Gap between bands −2 and −1 in the continuum model of graphene twisted by 1.25°, with a 100 meV bias

Write wave vectors in the basis of two unit moiré reciprocal vectors, the second 60° anticlockwise of the first, so that G has integer entries and K = (1/3, 1/3). In one valley and in meV, layer 1 has 375 σ·p + 50 with p = k + G + K, and layer 2 has 375 σ·p − 50 with p = k + G − K. Tunnelling from 2 to 1 is T = Σ (40 + 110 σ·n) exp(iq·r), over q = (−1/3, −1/3), (2/3, −1/3), (−1/3, 2/3), where n is q's direction turned anticlockwise by 90°. Number the bands in order as …, −1, 1, …, continuing from the bare cones. Bound Δ = min E₋₁(k) − max E₋₂(k).

Bounds, including those on ‖W‖ and |k| below, are rounded outwards (lower ones down, upper ones up). Percentages and bounds on Δ come from the printed numbers.

T is 40 times one sum of three phases on its diagonal, and 110 times two others off it, and the three sums' squared sizes add up to 9. So W, which is all of H but the kinetic term, has ‖W‖ ≤ 3√(40² + 110²) + 50 ≤ 402.

H has no lowest level, so a truncated matrix A gives no bound by itself. In the window |E| < 210, and for |k| ≤ 0.578, an omitted wave keeps a margin d = 375(|G ± K| − 0.578) − 402 − 210. If every d is positive, the omitted block of H − E has an inverse between ±1/d, even while W is being switched on. So by the Schur complement, with N states kept, bands −2 and −1 lie between levels N/2 − 1 and N/2 of A − R and the same levels of A + R, where R = Σ W|p⟩⟨p|W/d over the omitted states. A bound counts only if it falls inside the window. Where a coarse search puts the edges:

states | least d | E₋₂ at (1/18, 1/18), in A | certified | E₋₁ at Γ, in A | certified
24 | 375(√(7/3) − 0.578) − 612 ≈ −256 | −96.61 | no bound | −18.79 | no bound
48 | 375(√(13/3) − 0.578) − 612 ≈ −48 | −95.91 | no bound | −18.63 | no bound
108 | 375(√(25/3) − 0.578) − 612 ≈ 254 | −95.927 | [−95.929, −95.926] | −18.671 | [−18.672, −18.669]

In A, E₋₂ is too low with 24 states and too high with 48 states, and E₋₁ is too low with 24 states and too high with 48 states. Threefold rotations leave 1/3 of the zone, a polygon with corners Γ = (0, 0), M′ = (1/2, −1/2), M = (0, 1/2), K′ = (2/3, −1/3) and K = (1/3, 1/3).

k | bare cones | E₋₂ | E₋₁
Γ | −217, −217 | [−100.6, −100.5] | [−18.7, −18.6]
M′ | −108, −108 | [−142.7, −142.6] | [−7.1, −7.0]
K | −217, 0 | [−138.5, −138.3] | [−4.7, −4.6]
K′ | −217, 0 | [−181.3, −181.1] | [4.6, 4.7]

A is affine in k. On a triangle, the top Ritz value of A + R in the centre's states up to band −2 is convex, and so greatest at a corner. Six triangles give E₋₂ ≤ −63.7:

corners | top Ritz value there
Γ, M, (1/6, 1/6) | −64.8, −132.6, −105.9
Γ, (1/3, −1/6), K | −66.8, −97.0, −113.5
Γ, M′, (1/3, −1/6) | −63.7, −132.1, −118.2
(1/6, 1/6), M, K | −105.5, −134.4, −131.2
(1/3, −1/6), M′, K′ | −117.4, −135.6, −175.2
(1/3, −1/6), K′, K | −108.5, −167.9, −100.3

For E₋₁, add to A − R a large multiple of the projector on the centre's states up to band −2. By its rank, the least eigenvalue is still at most the level that bounds E₋₁. That is concave, and so least at a corner. Six triangles give E₋₁ ≥ −48.0:

corners | least eigenvalue there
Γ, M, (1/6, 1/6) | −46.5, −26.1, −14.9
Γ, (1/3, −1/6), K | −39.2, −27.4, −47.0
Γ, M′, (1/3, −1/6) | −47.7, −25.2, −9.7
(1/6, 1/6), M, K | −19.1, −15.6, −13.5
(1/3, −1/6), M′, K′ | −13.8, −14.3, −2.7
(1/3, −1/6), K′, K | −16.4, −14.2, −48.0

Conversely, E₋₂ ≥ −95.350 at about (0.094, 0.023), found by the bisection below, and E₋₁ ≤ −18.669 at Γ, so Δ ≤ 76.681. The slack is the distance to that, as a share of its size. Now bisect the worst cell repeatedly, each half keeping its parent's bound if that is better.

triangles | max E₋₂ ≤ | min E₋₁ ≥ | Δ ≥ | slack | time
6 + 6 | −63.7 | −48.0 | 15.7 | 80% | 0.2 s
24 + 24 | −93.7 | −21.6 | 72.1 | 6.0% | 1.1 s
100 + 100 | −95.333 | −18.673 | 76.660 | 0.027% | 4.8 s

So 76.660 ≤ Δ ≤ 76.681 meV. Discarding the cells whose bounds rule them out puts the maximum within 0.031 of (0.094, 0.023) and the minimum within 0.0091 of Γ, up to symmetry, so the gap is indirect.